Moment bounds for a triangle of two-orbital ions with five electrons

The cluster has six orbitals and five electrons, with model parameters in eV:
- ions A, B and C: orbitals a and b at ε = 0, with b raised by 0.5; U = 2, J = 0.3
Each atom has Σ εᵢnᵢ + U Σ nᵢ↑nᵢ↓, plus Kanamori's (U − 5J/2)nᵢnⱼ − 2J Sᵢ·Sⱼ + J(c†ᵢ↑c†ᵢ↓cⱼ↓cⱼ↑ + h.c.) for each pair of its orbitals. The hopping −t Σσ (c†ᵢσ cⱼσ + h.c.) has t = 0.2 for A(a)–B(a), B(a)–C(a) and A(a)–C(a); t = 0.05 for A(b)–B(b), B(b)–C(b) and A(b)–C(b).

E(S) is this finite model's lowest energy with total spin S, measured from 3.2 eV, the rounded minimum without hopping. Do high-degree operators on single atoms or bilinears between atoms give the better lower bound?

Bounds are rounded outwards (lower ones down, upper ones up, after a tiny safety margin that can shift even round values). Gaps and percentages come from the printed numbers.

Writing n(s) for n electrons with spin s, the interacting atoms have these lowest energies at and near their fillings:
- A, B and C: 0(0) at 0; 1(1/2) at 0; 2(0) at 1.917; 2(1) at 1.6; 3(1/2) at 5

Without hopping, a lowest state has 1(1/2) on A, 2(1) on B and 2(1) on C, at 1.6 + 1.6. With it, numerical eigenvectors give E(1/2) ≤ −0.2121, E(3/2) ≤ −0.1556 and E(5/2) ≤ −0.0499. For certified lower bounds we minimize ⟨H⟩ over symmetric moments that make ⟨X†Y⟩ positive semidefinite for X and Y in one list for the whole cluster, in a state annihilated by Σnᵢ − 5, by the total Sᶻ − S and S⁺, and by operators that lead to an impossible sector. The list always has 1, c, c† and the bilinears within each atom.

One route adds the bilinears between atoms, which gives the D, Q and G conditions. The other makes each interacting atom's density matrix positive, and adds the spin-½ parts of its cubic operators c†cc and quintic ones c†c†ccc, with adjoints, in which just one orbital, a hopping one, appears an odd number of times. For example, with A's orbitals numbered in order, the commutator of c₁↑ with that atom's energy is 2n₁↓c₁↑ + 1.1n₂↑c₁↑ + 1.4n₂↓c₁↑ − 0.3S⁻₂c₁↓ + 0.3c†₁↓c₂↓c₂↑. Spin dressing adds Sᶻc↑ + S⁻c↓, with an ion's spin and another atom's hopping electron.

constraints | moments for each S | seconds | E(1/2) ≥ | E(3/2) ≥ | E(5/2) ≥ | gap/|E(1/2)|
atomic density matrices | 51, 51, 51 | 0.2 | −0.801 | −0.651 | −0.0501 | 278%
those + cubic | 107, 107, 107 | 0.3 | −0.365 | −0.267 | −0.0501 | 72%
those + cubic + quintic | 227, 227, 227 | 1.0 | −0.317 | −0.2475 | −0.0501 | 49%
DQG | 108, 108, 108 | 0.5 | −0.431 | −0.329 | −0.0501 | 103%
DQG + atomic density matrices | 113, 113, 113 | 0.5 | −0.323 | −0.2083 | −0.0501 | 52%
both routes | 273, 273, 273 | 1.7 | −0.2833 | −0.1890 | −0.0501 | 34%
both + spin dressing | 343, 343, 343 | 2.3 | −0.2567 | −0.1795 | −0.0501 | 21%

For the doublet, which hopping takes down to −0.212 eV, DQG leaves 2.1 times the gap that the atomic route does. The trial states put the quartet 56.5 meV above the doublet, and the table proves at least 32.6 meV. These are some uncertified optimal moments for S = 1/2, each rounded on its own, where a hop is Σσ (c†c + h.c.).

mean of | first row | with cubic | DQG | last row | trial state, symmetrized
electrons in A(a) | 1.000 | 1.044 | 0.970 | 1.012 | 0.999
electrons in A(b) | 0.667 | 0.623 | 0.697 | 0.655 | 0.668
spin squared on A | 1.583 | 1.391 | 1.453 | 1.478 | 1.510
hop A(a)–B(a) | 1.000 | 0.700 | 0.486 | 0.493 | 0.418
hop A(b)–B(b) | 1.333 | 0.697 | 0.524 | 0.661 | 0.605
spin product of A and B | −0.667 | −0.571 | −0.602 | −0.614 | −0.630

Scaling every hopping changes the comparison as follows, leaving out S = 5/2 (within 1 meV throughout).

S | factor | E(S) ≤ | with cubic | gap | DQG | gap
1/2 | 0.25 | −0.0273 | −0.0436 | 60% | −0.227 | 732%
1/2 | 0.5 | −0.0722 | −0.1283 | 78% | −0.276 | 282%
1/2 | 2 | −0.6506 | −0.943 | 45% | −0.893 | 37%
1/2 | 4 | −2.0909 | −2.333 | 12% | −2.250 | 7.6%
3/2 | 0.25 | −0.0231 | −0.0352 | 52% | −0.215 | 831%
3/2 | 0.5 | −0.0558 | −0.0981 | 76% | −0.238 | 327%
3/2 | 2 | −0.5220 | −0.683 | 31% | −0.671 | 29%
3/2 | 4 | −1.9306 | −1.9735 | 2.2% | −1.9376 | 0.36%